Slicing a valley into transverse oscillators

A particle in two dimensions has H = −∇² + V with V = 2x⁴ − x² + (y − x²/4)² (ħ²/2m = 1). E₀ is its lowest energy. Bound E₀ from below by solving for y at fixed x, and from above by a trial state.

Bounds are rounded outwards (lower ones down, upper ones up). Gaps and percentages come from the rounded numbers as printed.

At fixed x the y oscillator has energy at least 1. So E₀ is at least the lowest level of a particle on the line, for which now V = 2x⁴ − x² + 1. Its ground state is even, so work on x > 0. For real W(x), integrating ‖ψ′ + Wψ‖² by parts gives H = A†A + U, with A = d/dx + W and U = V + W′ − W² (W(0) = 0 leaves no boundary term). As A†A ≥ 0, E₀ ≥ inf U, and a number lies under U if the difference can be written with no negative term.

With W = ax, U = 2x⁴ − (a² + 1)x² + a + 1, and inf U is largest near a = 0.999. For W = x,
  W′ = 1 and W² = x²
  U = 2x⁴ − 2x² + 2
  U − 3/2 = 2x⁴ − 2x² + 1/2 = 2(x² − 1/2)² ≥ 0
so E₀ ≥ 3/2 = 1.5.

With W = bx² + ax, U = (2 − b²)x⁴ − 2abx³ − (a² + 1)x² + 2bx + a + 1, and inf U is largest near a = 0.853 and b = 0.617. For W = 2x²/3 + 5x/6,
  W′ = 4x/3 + 5/6 and W² = 4x⁴/9 + 10x³/9 + 25x²/36
  U = 14x⁴/9 − 10x³/9 − 61x²/36 + 4x/3 + 11/6
  U − 11/6 = 14x⁴/9 − 10x³/9 − 61x²/36 + 4x/3 = (14/9)x²(x − 1)² + 2x(x − 13/16)² + 5x/384 ≥ 0
so E₀ ≥ 11/6 > 1.833.

Upper bound, in the plane. Under ψ², let x and y − κx²/4 be independent Gaussians with variances α and β, and means 0. The Gaussian has ⟨H⟩ = 1/(4α) + 1/(4β) + ακ²/(16β) + 6α² − α + β + 3α²(1 − κ)²/16, and α = 3/10, β = 1/2 and κ = 3/10 give E₀ ≤ 5/6 + 1/2 + 27/8000 + 6/25 + 1/2 + 1323/160000 < 2.085.

So 1.833 ≤ E₀ ≤ 2.085, a gap of 12% of the zero-point energy (2.16). Numerically (uncertified) E₀ ≈ 2.0381. On the same scale the lower bounds 1.500 and 1.833 miss it by 25% and 9.5%, and the upper by 2.2%. The problem on the line has its level near 2.0296, so slicing causes 4.1% of the best lower bound's miss.